Where Temple's bound loses for ¹A₁, ³B₂ and ¹B₂ in He₂H₃⁵⁺ (fan of three triangles, R = 1.5 bohr)

Two electrons move in the continuum around fixed nuclei: H(2), He(1), He(2) and H(3) follow each other at steps of 60° on a circle of radius R about H(1), where R = 1.5. In atomic units Ĥ = h₁ + h₂ + 1/r₁₂, with h = −∇²/2 − 1/r_H(1) − 1/r_H(2) − 2/r_He(1) − 2/r_He(2) − 1/r_H(3). Energies omit the nuclear repulsion, 2·1/1.5 + 4·2/1.5 + 4/1.5 + 2·2/2.598 + 1/3 ≈ 11.206. The point group is C2v, with H(1) at (0, 0, −0.74), H(2) at (0, 1.50, −0.74) and He(1) at (0, 0.75, 0.56) and the others placed by symmetry. In each of the sectors ¹A₁ (totally symmetric), ³B₂ (transforming like y) and ¹B₂, the levels are E₀ ≤ E₁ ≤ …, with each multiplet counted once. How is a trial function's residual spread over kinetic energy, and what does weighting it gain?

Bounds are rounded outwards (lower ones and ρ down, upper ones up), and gaps and percentages come from the printed numbers. Gaps, w and w·m are rounded up, and shares of ‖r‖² down.

Certified lower bounds on the levels of h include −5.472 (1a₁), −4.573 (1b₂), −3.812 (2a₁) and −3.010 (2b₂). Their sums bound the levels of Ĥ, as the repulsion is positive. Bazley's projection, 1/r₁₂ ≥ (Q r₁₂ Q)⁻¹ with Q spanned by the pairs of 35 orbitals, restores part of it:

sector | some low configurations without repulsion | Bazley's E₀ ≥ | Bazley's E₁ ≥
¹A₁ | (1a₁)² −10.944, 1a₁ 2a₁ −9.284, (1b₂)² −9.146 | −10.044 | −8.548
³B₂ | 1a₁ 1b₂ −10.045, 1a₁ 2b₂ −8.482, 1b₂ 2a₁ −8.385 | −9.423 | −7.963
¹B₂ | 1a₁ 1b₂ −10.045, 1a₁ 2b₂ −8.482, 1b₂ 2a₁ −8.385 | −8.984 | −7.987

For a normalized ψ of K symmetrized correlated Gaussians, λ = ⟨Ĥ⟩ is an upper bound and r = (Ĥ − λ)ψ is the residual. If λ < ρ ≤ E₁, then (Ĥ − E₀)(Ĥ − ρ) ≥ 0, which gives Temple's E₀ ≥ λ − ‖r‖²/(ρ − λ). Even with half its kinetic energy, h is certified to stay above −8. So with T the electrons' kinetic energy and any s > 0, Ĥ + c ≥ (T + s)/2 for c = 16 + s/2. Dividing the product by Ĥ + c discounts the residual's short wavelengths, and gives the weighted bound E₀ ≥ λ − μ(ρ + c)/(ρ − λ) for a certified μ ≥ 2⟨r|(T + s)⁻¹|r⟩. Both norms are rounded up far enough to cover the rounding of λ.

Both norms come from m(t) = ⟨r|exp(−tT)|r⟩, in which kinetic energies above about 1/t are damped: ‖r‖² = m(0), and μ must be at least 2∫exp(−st)m(t)dt over t > 0. That integrand is convex, so trapezoids overestimate it, and any μ ≥ Σ w·m will do. The weight w is exp(−st) times the lengths of the intervals beside t, with 2/s for the unbounded one. Each sector's first table has m for several bases, and that sum for the largest, all rounded up. Its second compares some smaller bases' gaps with their error, estimated by the height δ of their λ above the best one.

¹A₁ has ρ = −8.548, s = 2 and c = 17:

t | m, K = 16 | m, K = 64 | m, K = 256 | w | w·m
0 | 2.49 | 0.639 | 0.107 | 5.00×10⁻⁶ | 5.35×10⁻⁷
5×10⁻⁶ | not computed | not computed | 0.0105 | 2.00×10⁻⁵ | 2.10×10⁻⁷
2×10⁻⁵ | not computed | not computed | 0.00481 | 9.50×10⁻⁵ | 4.57×10⁻⁷
0.0001 | not computed | 0.0734 | 0.00154 | 0.000480 | 7.40×10⁻⁷
0.0005 | 0.598 | 0.0278 | 0.000507 | 0.00190 | 9.64×10⁻⁷
0.002 | 0.259 | 0.0104 | 0.000193 | 0.00947 | 1.83×10⁻⁶
0.01 | 0.0939 | 0.00333 | 5.88×10⁻⁵ | 0.0471 | 2.77×10⁻⁶
0.05 | 0.0230 | 0.000869 | 1.18×10⁻⁵ | 0.172 | 2.03×10⁻⁶
0.2 | 0.00407 | 0.000120 | 1.38×10⁻⁶ | 0.637 | 8.80×10⁻⁷
1 | 0.000253 | 4.57×10⁻⁶ | 5.65×10⁻⁸ | 0.244 | 1.38×10⁻⁸

The sum is at most 1.05×10⁻⁵. With μ = 1.05×10⁻⁵ and λ = −9.9965397 the gap is 1.05×10⁻⁵·8.452/1.4485397 ≤ 0.0000613, against Temple's 0.107/1.4485397 ≤ 0.0739. So E₀ ∈ [−9.9966010, −9.9965397].

K | λ | δ | ‖r‖² | μ | Temple gap/δ | weighted gap/δ
4 | −9.924 | 0.0725 | 5.71 | 0.146 | 57 | 12
8 | −9.967 | 0.0295 | 4.23 | 0.0629 | 101 | 13
16 | −9.9897 | 0.00684 | 2.49 | 0.0159 | 253 | 14
32 | −9.9950 | 0.00154 | 1.08 | 0.00399 | 485 | 15
64 | −9.99630 | 0.000240 | 0.639 | 0.000636 | 1838 | 15

³B₂ has ρ = −7.963, s = 5 and c = 18.5:

t | m, K = 16 | m, K = 64 | m, K = 256 | w | w·m
0 | 2.08 | 0.512 | 0.0853 | 5.00×10⁻⁶ | 4.27×10⁻⁷
5×10⁻⁶ | not computed | not computed | 0.00676 | 2.00×10⁻⁵ | 1.36×10⁻⁷
2×10⁻⁵ | not computed | not computed | 0.00273 | 9.50×10⁻⁵ | 2.60×10⁻⁷
0.0001 | not computed | 0.0456 | 0.000853 | 0.000480 | 4.10×10⁻⁷
0.0005 | 0.338 | 0.0179 | 0.000282 | 0.00190 | 5.36×10⁻⁷
0.002 | 0.174 | 0.00670 | 0.000115 | 0.00941 | 1.09×10⁻⁶
0.01 | 0.0573 | 0.00213 | 3.88×10⁻⁵ | 0.0457 | 1.78×10⁻⁶
0.05 | 0.0138 | 0.000508 | 8.51×10⁻⁶ | 0.148 | 1.26×10⁻⁶
0.2 | 0.00237 | 7.52×10⁻⁵ | 1.10×10⁻⁶ | 0.203 | 2.24×10⁻⁷

The sum is at most 6.13×10⁻⁶. With μ = 6.13×10⁻⁶ and λ = −9.4024090 the gap is 6.13×10⁻⁶·10.537/1.4394090 ≤ 0.0000449, against Temple's 0.0853/1.4394090 ≤ 0.0593. So E₀ ∈ [−9.4024539, −9.4024090].

K | λ | δ | ‖r‖² | μ | Temple gap/δ | weighted gap/δ
2 | −9.276 | 0.126 | 9.19 | 0.204 | 56 | 13
4 | −9.343 | 0.0594 | 6.25 | 0.0899 | 76 | 12
8 | −9.385 | 0.0174 | 4.44 | 0.0313 | 179 | 13
16 | −9.3982 | 0.00421 | 2.08 | 0.00848 | 344 | 15
64 | −9.40226 | 0.000149 | 0.512 | 0.000359 | 2388 | 18

¹B₂ has ρ = −7.987, s = 5 and c = 18.5:

t | m, K = 16 | m, K = 64 | m, K = 256 | w | w·m
0 | 2.40 | 0.737 | 0.139 | 5.00×10⁻⁶ | 6.95×10⁻⁷
5×10⁻⁶ | not computed | not computed | 0.0148 | 2.00×10⁻⁵ | 2.96×10⁻⁷
2×10⁻⁵ | not computed | not computed | 0.00602 | 9.50×10⁻⁵ | 5.72×10⁻⁷
0.0001 | not computed | 0.107 | 0.00224 | 0.000480 | 1.08×10⁻⁶
0.0005 | 0.685 | 0.0405 | 0.000784 | 0.00190 | 1.49×10⁻⁶
0.002 | 0.386 | 0.0159 | 0.000300 | 0.00941 | 2.83×10⁻⁶
0.01 | 0.146 | 0.00497 | 9.46×10⁻⁵ | 0.0457 | 4.33×10⁻⁶
0.05 | 0.0292 | 0.00113 | 1.99×10⁻⁵ | 0.148 | 2.95×10⁻⁶
0.2 | 0.00543 | 0.000170 | 2.63×10⁻⁶ | 0.203 | 5.34×10⁻⁷

The sum is at most 1.48×10⁻⁵. With μ = 1.48×10⁻⁵ and λ = −8.886427 the gap is 1.48×10⁻⁵·10.513/0.899427 ≤ 0.000173, against Temple's 0.139/0.899427 ≤ 0.155. So E₀ ∈ [−8.886600, −8.886427].

K | λ | δ | ‖r‖² | μ | Temple gap/δ | weighted gap/δ
2 | −8.726 | 0.160 | 7.76 | 0.220 | 66 | 20
4 | −8.798 | 0.0884 | 5.77 | 0.118 | 80 | 17
8 | −8.851 | 0.0354 | 3.66 | 0.0546 | 120 | 19
16 | −8.876 | 0.0104 | 2.40 | 0.0183 | 260 | 21
32 | −8.8843 | 0.00213 | 1.53 | 0.00416 | 801 | 23

At most 2.72 m(t) of ‖r‖² can lie at kinetic energies T < 1/t, so the rest lies higher. That share is shown for the largest basis, using a lower bound on its ‖r‖². The table also gives the factors by which the error and the two norms fall as K grows, and the enclosure's width relative to the ionization energy (the ion's ground energy, from a separate trial function, less this level's upper bound: −5.468 + 9.996 = 4.528 for ¹A₁, −5.468 + 9.402 = 3.934 for ³B₂, −5.468 + 8.886 = 3.418 for ¹B₂).

sector | share of ‖r‖² | K | δ falls by | μ by | ‖r‖² by | width | seconds for the largest basis
¹A₁ | 1 − 2.72·0.0105/0.106 ≥ 73% at T > 200000 | 16 → 64 | 29 | 25 | 3.9 | 0.0014% | 100
³B₂ | 1 − 2.72·0.00676/0.0852 ≥ 78% at T > 200000 | 8 → 64 | 117 | 87 | 8.7 | 0.0011% | 98
¹B₂ | 1 − 2.72·0.0148/0.138 ≥ 70% at T > 200000 | 8 → 32 | 17 | 13 | 2.4 | 0.0051% | 100